BHe⁶⁺ at a bond length of 0.2: bounding the mean distance from the nucleus of charge 2 from both sides by a moment bootstrap

An electron moves around two fixed nuclei on the z axis: A, of charge 5, at z = −0.1, and B, of charge 2, at z = 0.1. The boron nucleus is A, not B. The electron's distances are a from A and b from B. E is the ground-state energy. In atomic units, without the constant Coulomb energy between A and B,
  H = −∇²/2 + V, with V = −5/a − 2/b.
Take it as known from a trial state that E ≤ −20.612. The trial state's other means are not bounds, however. The task is to bound the mean distance from the nucleus of charge 2 in the exact state, without a basis set.

Use the prolate spheroidal coordinates λ = 5(a + b) and μ = 5(a − b), and let p = λ² − μ², so that λ ≥ 1, −1 ≤ μ ≤ 1 and V = 30μ/p − 70λ/p. The lowest state is unique and has no nodes, so it is a function of λ and μ. With Δ = ∇²,
  |∇λ|² = 100(λ² − 1)/p, |∇μ|² = 100(1 − μ²)/p, ∇λ·∇μ = 0, Δλ = 200λ/p, Δμ = −200μ/p.
The quantity to bound is the mean of O = λ/10 − μ/10. In the trial state, which comes from a large variational calculation, this mean is about 0.296 (computed).

Let ψ be the lowest state, ⟨X⟩ the mean of X with weight |ψ|², and g = ∇ ln ψ. For any function f, ⟨f(H − E)⟩ = 0, which after integrating by parts reads
  ⟨f|g|²/2 + f(V − E) − Δf/4⟩ = 0.
For any vector field Y, integrating by parts gives
  ⟨Y·g + div Y/2⟩ = 0,
where div(h∇v) = ∇h·∇v + hΔv. Here Y and ∇f must stay bounded near the charges, have no jumps, and grow at most like a power, so that no boundary term is left. The bootstrap keeps a few of these identities, forgets that they come from a wave function, and allows any probability distribution of the configuration and of g that satisfies them. The bound is the most extreme mean of any allowed distribution. An identity that this distribution already satisfies can't improve it alone. One that it violates may not either, if other distributions tie with it. To prove a bound, add the identities with multipliers, so that f and Y become sums. Completing the square in g gives
  ⟨f(V − E) − Δf/4 + div Y/2 − |Y|²/(2f)⟩ ≤ 0, provided that f ≥ 0.
As f ≥ 0, this stays true with E raised to −20.612. Call the function in these brackets U. Then if O + U ≥ C everywhere, ⟨O⟩ ≥ C, and if O − U ≤ C everywhere, ⟨O⟩ ≤ C. “Proved” means that this was verified rigorously for all configurations by Bernstein subdivision. Proved bounds are rounded outwards. Limits are for ε → 0⁺, and a vanishing probability can still add to a mean that is large there. The distributions are rounded, so they meet even the kept identities only to within about 3% of their terms.

Each round scans a list of 26 simple identities for single additions, taking each f with its matching Y. It also looks for groups, by adding all the identities up to some degree and, if they gain, dropping the least useful in turn. It sets aside additions that gain too little, are numerically doubtful, or would bring more than 6 new identities or 14 in all. Of the rest it keeps the one with the largest estimate of ln(old gap/new gap)/(n + 1), even if another has a better bound. Here n is the number of identities added, and the gap is to the trial state's mean of O. Any other additions shown are picked afterwards, and only if their bounds are worse and don't nearly tie. The tests on the distributions also come afterwards, and play no part in the choice.

First the lower bound. Start with (1) and (2):
  (1) f = 1: ⟨|g|²⟩/2 + 30⟨μ/p⟩ − 70⟨λ/p⟩ − E = 0.
  (2) Y = ∇λ: ⟨∇λ·g⟩ + 100⟨λ/p⟩ = 0.
With f = 0.003 and Y = 0.003∇λ, ⟨O⟩ ≥ 0.101 is proved.
The allowed distribution with the smallest ⟨O⟩ is about this one (computed), which no wave function has:
  probability 1 at λ = 2.02, μ = 1 (on the axis, 0.10 from B), with g = −∇λ
  probability 0.69ε at λ = 1, μ = ε − 1 (at A), with g = −∇λ

Round 1. Some of the candidate identities, tested on this distribution with E = −20.612:
  (3) Y = μ∇λ: ⟨μ∇λ·g⟩ + 100⟨λμ/p⟩ = 0.
    Here the left side is −100 + 31 ≈ −69.
  (4) Y = μ∇μ: ⟨μ∇μ·g⟩ + 50⟨1/p⟩ − 150⟨μ²/p⟩ = 0.
    Here the left side is 0 + 33 − 100 ≈ −67.
  (5) f = λ: ⟨λ|g|²⟩/2 − 50⟨λ/p⟩ − 70⟨λ²/p⟩ + 30⟨λμ/p⟩ − E⟨λ⟩ = 0.
    Here the left side is 101 − 50 − 117 + 9 + 42 ≈ −15.
  (6) Y = λ∇λ: ⟨λ∇λ·g⟩ + 150⟨λ²/p⟩ − 50⟨1/p⟩ = 0.
    Here the left side is −202 + 250 − 33 ≈ 15.
  (7) f = μ: ⟨μ|g|²⟩/2 + 50⟨μ/p⟩ − 70⟨λμ/p⟩ + 30⟨μ²/p⟩ − E⟨μ⟩ = 0.
    Here the left side is 50.0 − 1.0 − 21.8 + 20.1 + 20.6 ≈ 67.9.
  (8) Y = ∇μ: ⟨∇μ·g⟩ − 100⟨μ/p⟩ = 0.
    Here the left side is 0 + 2.04 ≈ 2.04.
Adding identities to those kept so far would give (computed):
  (3): ⟨O⟩ ≥ 0.141
  (4): ⟨O⟩ ≥ 0.185
  (5) and (6): ⟨O⟩ ≥ 0.104
  (3) and (7): ⟨O⟩ ≥ 0.154
  (8): no gain (meaning under about 1% of what is left to gain)
Keep (4). With f = 0.0113 and Y = 0.009∇λ − 0.0025μ∇μ, ⟨O⟩ ≥ 0.18 is proved.
The allowed distribution with the smallest ⟨O⟩ is about this one (computed), which no wave function has:
  probability 0.75 at λ = 2.14, μ = 0.39 (0.18 from B), with g = −0.796∇λ + 0.086∇μ
  probability 0.25 at λ = 1.4, μ = −0.75 (0.065 from A), with g = −0.796∇λ − 0.17∇μ

Round 2. Some of the candidate identities, tested on this distribution with E = −20.612:
  (8) as above.
    Here the left side is −0.10 + 6.81 ≈ 6.71.
  (3) as above.
    Here the left side is −8.57 − 4.65 ≈ −13.22.
  (5) as above.
    Here the left side is 49.0 − 30.6 − 78.8 − 1.4 + 40.3 ≈ −21.5.
  (6) as above.
    Here the left side is −122 + 169 − 17 ≈ 30.
  (9) Y = λ∇μ: ⟨λ∇μ·g⟩ − 100⟨λμ/p⟩ = 0.
    Here the left side is 0.78 + 4.65 ≈ 5.43.
Adding identities to those kept so far would give (computed):
  (3), (5), (6) and (8): ⟨O⟩ ≥ 0.243
  (3): ⟨O⟩ ≥ 0.191
  (5) and (6): ⟨O⟩ ≥ 0.192
  (8): ⟨O⟩ ≥ 0.192
  (9): no gain
Keep (3), (5), (6) and (8). Leaving one of them out would give, for example (computed):
  (3), (5) and (8) alone: ⟨O⟩ ≥ 0.204
  (5), (6) and (8) alone: ⟨O⟩ ≥ 0.208
With f = 0.0337 + 0.00284λ and Y = (0.0217 + 0.003λ − 0.0016μ)∇λ + (0.009 − 0.0046μ)∇μ, ⟨O⟩ ≥ 0.242 is proved.
The allowed distribution with the smallest ⟨O⟩ is about this one (computed), which no wave function has:
  probability 0.56 at λ = 1.68, μ = −0.25 (0.14 from A), with g = −0.705∇λ − 0.264∇μ
  probability 0.22 at λ = 2.38, μ = −1 (on the axis, 0.14 from A), with g = −0.752∇λ − 0.336∇μ
  probability 0.22 at λ = 2.35, μ = 1 (on the axis, 0.14 from B), with g = −0.672∇λ − 0.11∇μ
  probability 0.31ε at λ = 1/ε + 1, μ = 0 (far away, in the midplane), with g = −1.06∇λ

Round 3. Some of the candidate identities, tested on this distribution with E = −20.612:
  (10) f = λ²: ⟨λ²|g|²⟩/2 + 50⟨1/p⟩ − 150⟨λ²/p⟩ − 70⟨λ³/p⟩ + 30⟨λ²μ/p⟩ − E⟨λ²⟩ = 0.
    Here the left side tends to +∞.
  (11) Y = λ²∇λ: ⟨λ²∇λ·g⟩ + 200⟨λ³/p⟩ − 100⟨λ/p⟩ = 0.
    Here the left side tends to −∞.
  (12) Y = λμ∇μ: ⟨λμ∇μ·g⟩ + 50⟨λ/p⟩ − 150⟨λμ²/p⟩ = 0.
    Here the left side is 2.1 + 28.4 − 37.2 ≈ −6.7.
  (9) as above.
    Here the left side is −8.44 + 8.32 ≈ −0.12.
  (13) Y = λ²∇μ: ⟨λ²∇μ·g⟩ − 100⟨λ²μ/p⟩ = 0.
    Here the left side is −14.2 + 14.2 ≈ 0.0.
Adding identities to those kept so far would give (computed):
  (10) and (11): ⟨O⟩ ≥ 0.266
  (12): ⟨O⟩ ≥ 0.247
  (9): no gain
  (13): no gain
Keep (10) and (11). Leaving one of them out would give, for example (computed):
  (10) alone: ⟨O⟩ ≥ 0.265
With f = 0.0769 − 0.006λ + 0.0002λ² and Y = (0.042 − 0.0008λ − 0.0027μ − 0.00008λ²)∇λ + (0.017 − 0.008μ)∇μ, ⟨O⟩ ≥ 0.264 is proved.
The allowed distribution with the smallest ⟨O⟩ is about this one (computed), which no wave function has:
  probability 0.31 at λ = 2.57, μ = 1 (on the axis, 0.16 from B), with g = −0.585∇λ − 0.14∇μ
  probability 0.28 at λ = 1.36, μ = −0.5 (0.086 from A), with g = −0.609∇λ − 0.304∇μ
  probability 0.22 at λ = 4.6, μ = −1 (on the axis, 0.36 from A), with g = −0.735∇λ − 0.467∇μ
  probability 0.19 at λ = 2.04, μ = −0.16 (0.19 from A), with g = −0.618∇λ − 0.279∇μ

Round 4. Some of the candidate identities, tested on this distribution with E = −20.612:
  (14) f = λμ: ⟨λμ|g|²⟩/2 + 30⟨λμ²/p⟩ − 70⟨λ²μ/p⟩ − E⟨λμ⟩ = 0.
    Here the left side is −17.0 + 7.6 + 4.1 − 9.6 ≈ −14.9.
  (15) Y = λμ∇λ: ⟨λμ∇λ·g⟩ + 150⟨λ²μ/p⟩ − 50⟨μ/p⟩ = 0.
    Here the left side is 36.9 − 8.7 + 2.5 ≈ 30.7.
  (7) as above.
    Here the left side is −2.79 − 2.52 + 2.95 + 3.33 − 1.66 ≈ −0.69.
  (9) as above.
    Here the left side is −7.98 + 4.21 ≈ −3.77.
Adding identities to those kept so far would give (computed):
  (14) and (15): ⟨O⟩ ≥ 0.2772
  (15): ⟨O⟩ ≥ 0.2769
  (7): ⟨O⟩ ≥ 0.2688
  (9): ⟨O⟩ ≥ 0.2787
Keep (9). With f = 0.06084 − 0.0085λ + 0.0003λ² and Y = (0.03132 − 0.0025λ − 0.00094μ + 0.00002λ²)∇λ + (0.0203 − 0.005λ − 0.00484μ)∇μ, ⟨O⟩ ≥ 0.2782 is proved.

Now the upper bound. Start with (1) and (2).
No bound is found with these alone, so the search first adds (4), (5), (6) and (9).
With f = 0.011 + 0.00912λ and Y = (0.012 + 0.004λ)∇λ + (0.006λ − 0.0032μ)∇μ, ⟨O⟩ ≤ 0.335 is proved.
The allowed distribution with the largest ⟨O⟩ is about this one (computed), which no wave function has:
  probability 0.9 at λ = 2.04, μ = −0.54 (0.15 from A), with g = −0.681∇λ − 0.472∇μ
  probability 0.1 at λ = 1.66, μ = 1 (on the axis, 0.066 from B), with g = −0.713∇λ − 0.259∇μ
  probability 0.94ε at λ = 1/ε + 1, μ = 0 (far away, in the midplane), with g = −0.439∇λ − 0.658∇μ

Round 1. Some of the candidate identities, tested on this distribution with E = −20.612:
  (8) as above.
    Here the left side is −7.78 + 6.86 ≈ −0.92.
  (3) as above.
    Here the left side is 19.9 − 16.2 ≈ 3.7.
  (16) Y = λμ²∇μ: ⟨λμ²∇μ·g⟩ + 100⟨λμ/p⟩ − 200⟨λμ³/p⟩ = 0.
    Here the left side is −4.6 − 16.2 − 4.0 ≈ −24.8.
  (17) f = μ²: ⟨μ²|g|²⟩/2 − 50⟨1/p⟩ + 150⟨μ²/p⟩ − 70⟨λμ²/p⟩ + 30⟨μ³/p⟩ − E⟨μ²⟩ = 0.
    Here the left side is 8.0 − 14.5 + 18.7 − 16.3 + 0.6 + 7.5 ≈ 4.0.
  (18) Y = μ²∇λ: ⟨μ²∇λ·g⟩ + 100⟨λμ²/p⟩ = 0.
    Here the left side is −21.7 + 23.3 ≈ 1.6.
Adding identities to those kept so far would give (computed):
  (8): ⟨O⟩ ≤ 0.332
  (3): ⟨O⟩ ≤ 0.331
  (16): ⟨O⟩ ≤ 0.320
  (17) and (18): ⟨O⟩ ≤ 0.321
Keep (16). With f = 0.01116 + 0.00955λ and Y = (0.012 + 0.0043λ)∇λ + (0.0065λ − 0.0033μ − 0.0006λμ²)∇μ, ⟨O⟩ ≤ 0.321 is proved.
The allowed distribution with the largest ⟨O⟩ is about this one (computed), which no wave function has:
  probability 0.679 at λ = 1.94, μ = −0.19 (0.18 from A), with g = −0.685∇λ − 0.444∇μ
  probability 0.28 at λ = 5.2, μ = −1 (on the axis, 0.42 from A), with g = −0.565∇λ − 0.559∇μ
  probability 0.032 at λ = 1.5, μ = 1 (on the axis, 0.050 from B), with g = −0.724∇λ − 0.218∇μ
  probability 0.009 at λ = 1, μ = −0.94 (between A and B, 0.0060 from A), with g = −0.787∇λ − 0.438∇μ

Round 2. Some of the candidate identities, tested on this distribution with E = −20.612:
  (18) as above.
    Here the left side is −19.4 + 17.5 ≈ −1.9.
  (14) as above.
    Here the left side is −27.1 + 5.3 + 30.5 − 34.4 ≈ −25.7.
  (15) as above.
    Here the left side is 91.5 − 65.4 + 4.6 ≈ 30.7.
  (10) as above.
    Here the left side is 174 + 15 − 167 − 210 − 13 + 210 ≈ 9.
  (11) as above.
    Here the left side is −563 + 601 − 53 ≈ −15.
  (8) as above.
    Here the left side is −8.19 + 9.24 ≈ 1.05.
  (7) as above.
    Here the left side is −6.3 − 4.6 + 11.0 + 3.3 − 7.9 ≈ −4.5.
  (3) as above.
    Here the left side is 20.1 − 15.7 ≈ 4.4.
Adding identities to those kept so far would give (computed):
  (10), (11), (14), (15) and (18): ⟨O⟩ ≤ 0.3036
  (8): ⟨O⟩ ≤ 0.3201
  (3) and (7): ⟨O⟩ ≤ 0.3158
Keep (10), (11), (14), (15) and (18). Leaving one of them out would give, for example (computed):
  (10), (14), (15) and (18) alone: ⟨O⟩ ≤ 0.3092
  (10), (11), (14) and (18) alone: ⟨O⟩ ≤ 0.3117
With f = 0.00275 + 0.00007λ + 0.00125λ² − 0.0033λμ and Y = (0.00305 − 0.0004λ + 0.0008λ² − 0.002λμ − 0.0007μ²)∇λ + (0.0016λ − 0.00276μ + 0.00005λμ²)∇μ, ⟨O⟩ ≤ 0.3038 is proved.
The allowed distribution with the largest ⟨O⟩ is about this one (computed), which no wave function has:
  probability 0.526 at λ = 2.82, μ = 0.06 (0.28 from B), with g = −0.644∇λ − 0.353∇μ
  probability 0.29 at λ = 3.3, μ = −1 (on the axis, 0.23 from A), with g = −0.595∇λ − 0.299∇μ
  probability 0.11 at λ = 1, μ = −0.59 (between A and B, 0.041 from A), with g = −0.729∇λ − 0.539∇μ
  probability 0.067 at λ = 1.75, μ = 1 (on the axis, 0.075 from B), with g = −0.648∇λ − 0.14∇μ
  probability 0.007 at λ = 16, μ = 1 (on the axis, 1.5 from B), with g = −0.623∇λ − 0.087∇μ

Round 3. Some of the candidate identities, tested on this distribution with E = −20.612:
  (8) as above.
    Here the left side is −8.26 + 9.24 ≈ 0.98.
  (19) Y = μ²∇μ: ⟨μ²∇μ·g⟩ + 100⟨μ/p⟩ − 200⟨μ³/p⟩ = 0.
    Here the left side is −2.07 − 9.24 + 6.29 ≈ −5.02.
  (13) as above.
    Here the left side is −24.4 + 28.1 ≈ 3.7.
Adding identities to those kept so far would give (computed):
  (8): ⟨O⟩ ≤ 0.3022
  (19): ⟨O⟩ ≤ 0.3000
  (13): ⟨O⟩ ≤ 0.3031
Keep (19). With f = 0.001475 + 0.00089λ + 0.0011λ² − 0.00329λμ and Y = (0.0024 + 0.00003λ + 0.0007λ² − 0.002λμ − 0.0006μ²)∇λ + (0.0016λ − 0.00265μ − 0.0009μ² + 0.00042λμ²)∇μ, ⟨O⟩ ≤ 0.3002 is proved.
The allowed distribution with the largest ⟨O⟩ is about this one (computed), which no wave function has:
  probability 0.466 at λ = 3.43, μ = −0.72 (0.27 from A), with g = −0.6∇λ − 0.3∇μ
  probability 0.4 at λ = 1.96, μ = 0.23 (0.17 from B), with g = −0.707∇λ − 0.423∇μ
  probability 0.066 at λ = 1, μ = −0.72 (between A and B, 0.028 from A), with g = −0.73∇λ − 0.559∇μ
  probability 0.048 at λ = 2.6, μ = 1 (on the axis, 0.16 from B), with g = −0.528∇λ − 0.637∇μ
  probability 0.02 at λ = 10.4, μ = 1 (on the axis, 0.94 from B), with g = −0.597∇λ − 0.183∇μ
  probability 0.012ε at λ = 1, μ = ε − 1 (at A), with g = −0.671∇λ − 0.558∇μ

Round 4. Some of the candidate identities, tested on this distribution with E = −20.612:
  (8) as above.
    Here the left side is −8.5 + 10.2 ≈ 1.7.
  (7) as above.
    Here the left side is −3.63 − 5.09 + 9.51 + 3.38 − 4.60 ≈ −0.43.
  (3) as above.
    Here the left side is 10.7 − 13.6 ≈ −2.9.
Adding identities to those kept so far would give (computed):
  (8): ⟨O⟩ ≤ 0.2980
  (3) and (7): ⟨O⟩ ≤ 0.2984
  (3): ⟨O⟩ ≤ 0.2995
Keep (8). With f = 0.01308 − 0.000102λ + 0.00129λ² − 0.00361λμ and Y = (0.00868 − 0.0002λ + 0.0008λ² − 0.0022λμ − 0.00067μ²)∇λ + (0.004 + 0.0011λ − 0.00392μ − 0.0012μ² + 0.00049λμ²)∇μ, ⟨O⟩ ≤ 0.2981 is proved.

Together, 0.2782 ≤ ⟨O⟩ ≤ 0.2981.